Exact dimer ground states of a spin-(1, 1, ½, ½, ½) chain with two dimers and a lone spin per cell

Each cell n ∈ ℤ has spins aₙ, bₙ, cₙ, dₙ and fₙ of lengths 1, 1, ½, ½ and ½ (ħ = 1), in that order. With Tₙ = aₙ + bₙ and Uₙ = cₙ + dₙ,

H = D + λV, D = Σₙ [0.5 Tₙ² + 0.5 Uₙ²], V = Σₙ [dₙ·Tₙ₊₁ + aₙ·Uₙ + fₙ·Uₙ − aₙ₊₁·Uₙ].

Singlets on these dimers have energy 0. Bracket the range −λ₋ ≤ λ ≤ λ₊ in which no state is lower.

Bounds are rounded outwards (lower ones down, upper ones up), but values after ≈ are rounded to the nearest. Percentages come from the printed bounds.

If C is a spin, or a sum of spins, outside a dimer of total spin T, and has length at most ℓ, then −r T²/2 ≤ C·T ≤ ℓ T²/2, with r = 1 for ℓ = ½ and ℓ + 1 otherwise, the triplet being the worst case. H ≥ 0 as long as each dimer's term in D pays for its terms in λV.

For λ > 0, the terms of V, grouped by dimer, obey dₙ₋₁·Tₙ ≥ −Tₙ²/2 and (aₙ + fₙ)·Uₙ − aₙ₊₁·Uₙ ≥ −(5/2 + 1) Uₙ²/2, so λ₊ ≥ 2/7. H is also the sum of the translates of

0.25 T₁² + 0.25 T₂² + 0.5 U₁² + λ[d₁·T₂ + a₁·U₁ + f₁·U₁ − a₂·U₁],

which on a₁…b₂ first turns negative at |λ| = 0.4153 for total spin ½, 0.5377 for 3/2, 0.7780 for 5/2 and 1.1516 for 7/2 (and no sooner for any other), so λ₊ ≥ 0.415.

Any state with ⟨λV⟩ < 0 wins once |λ| > ⟨D⟩/|⟨V⟩|. Trial states that gained little or nothing are left out. As a product state that repeats every two cells, couple b₁ + d₁ (spin 3/2) with a₁ to total spin ½, pointing up, so that ⟨a₁·b₁⟩ = −5/3, ⟨a₁·d₁⟩ = −5/6, ⟨bᶻ₁⟩ = 5/9, ⟨dᶻ₁⟩ = 5/18 and ⟨aᶻ₁⟩ = −1/3; likewise b₂ + d₂ with a₂, pointing down; couple c₁ with f₁ to a singlet, so that ⟨c₁·f₁⟩ = −3/4; likewise c₂ with f₂. Per cell this has ⟨D⟩ = 13/12 and ⟨V⟩ = −563/324, so λ₊ ≤ 351/563 ≈ 0.6234. The best state of a finite run, with singlets and unpolarized lone spins elsewhere, gives λ₊ ≤ 0.6032 on a₁…f₁ (total spin ½), 0.4933 on a₁…b₂ (½) and 0.4787 on c₁…b₃ (0). Matrix-product states of bond dimension χ give λ₊ ≤ 1.2881/2.7633 ≤ 0.4662 (χ = 4), 1.2442/2.7431 ≤ 0.4536 (χ = 8), 1.2014/2.6670 ≤ 0.4505 (χ = 16) and 1.1995/2.6661 ≤ 0.45 (χ = 32). Sharing each term among its copies in a cluster, equally or optimally, gives these lower bounds on λ₊:

best cluster tried of each length | equal shares | optimized | short of 0.45 by | time
a₁…b₂ | 0.415 | 0.415 | 7.8% | 0.07 s
a₁…c₂ | 0.415 | 0.415 | 7.8% | 0.1 s
a₁…d₂ | 0.289 | 0.428 | 4.9% | 0.7 s
a₁…f₂ | 0.358 | 0.428 | 4.9% | 3 s

So 0.428 ≤ λ₊ ≤ 0.45. The lower bound comes from the row a₁…d₂, and the upper from the state with χ = 32, by separate certificates that are not printed.

For λ < 0, the terms of −V, grouped by dimer, obey −dₙ₋₁·Tₙ ≥ −(1/2) Tₙ²/2 and aₙ₊₁·Uₙ − (aₙ + fₙ)·Uₙ ≥ −(2 + 3/2) Uₙ²/2, so λ₋ ≥ 2/7. H is also the sum of the translates of

0.5 T₂² + 0.3 U₁² + 0.2 U₂² + λ[d₁·T₂ + a₂·U₂ + f₁·U₁ − a₂·U₁],

which on c₁…d₂ first turns negative at |λ| = 0.5211 for total spin ½, 0.5481 for 3/2, 0.7243 for 5/2 and 1.2405 for 7/2 (and no sooner for any other), so λ₋ ≥ 0.521.

As a product state that repeats every two cells, couple c₁ + b₂ (spin 3/2) with a₂ to total spin ½, pointing down, so that ⟨c₁·a₂⟩ = −5/6, ⟨a₂·b₂⟩ = −5/3, ⟨cᶻ₁⟩ = −5/18, ⟨bᶻ₂⟩ = −5/9 and ⟨aᶻ₂⟩ = 1/3; likewise c₂ + b₃ with a₃, pointing up; point d₂, f₂ up and d₁, f₁ down. Per cell this has ⟨D⟩ = 11/9 and ⟨V⟩ = 95/54, so λ₋ ≤ 66/95 ≈ 0.6947. Finite runs give λ₋ ≤ 0.6220 on a₁…b₂ (total spin 3/2) and 0.6108 on c₁…b₃ (2). Matrix-product states give λ₋ ≤ 1.3695/2.4036 ≤ 0.5698 (χ = 4), 1.2879/2.3079 ≤ 0.5581 (χ = 8), 1.2667/2.2790 ≤ 0.5559 (χ = 16) and 1.2632/2.2753 ≤ 0.5552 (χ = 32). The shares printed above for c₁…d₂ are rounded, so its optimized bound below is higher. Clusters give these lower bounds on λ₋:

best cluster tried of each length | equal shares | optimized | short of 0.5552 by | time
c₁…d₂ | 0.481 | 0.5219 | 6.0% | 0.03 s
c₁…f₂ | 0.522 | 0.522 | 6.0% | 0.08 s
c₁…a₃ | 0.341 | 0.530 | 4.5% | 0.2 s
c₁…b₃ | 0.454 | 0.534 | 3.8% | 3 s

So 0.534 ≤ λ₋ ≤ 0.5552. The lower bound comes from the row c₁…b₃, and the upper from the state with χ = 32, by separate certificates that are not printed.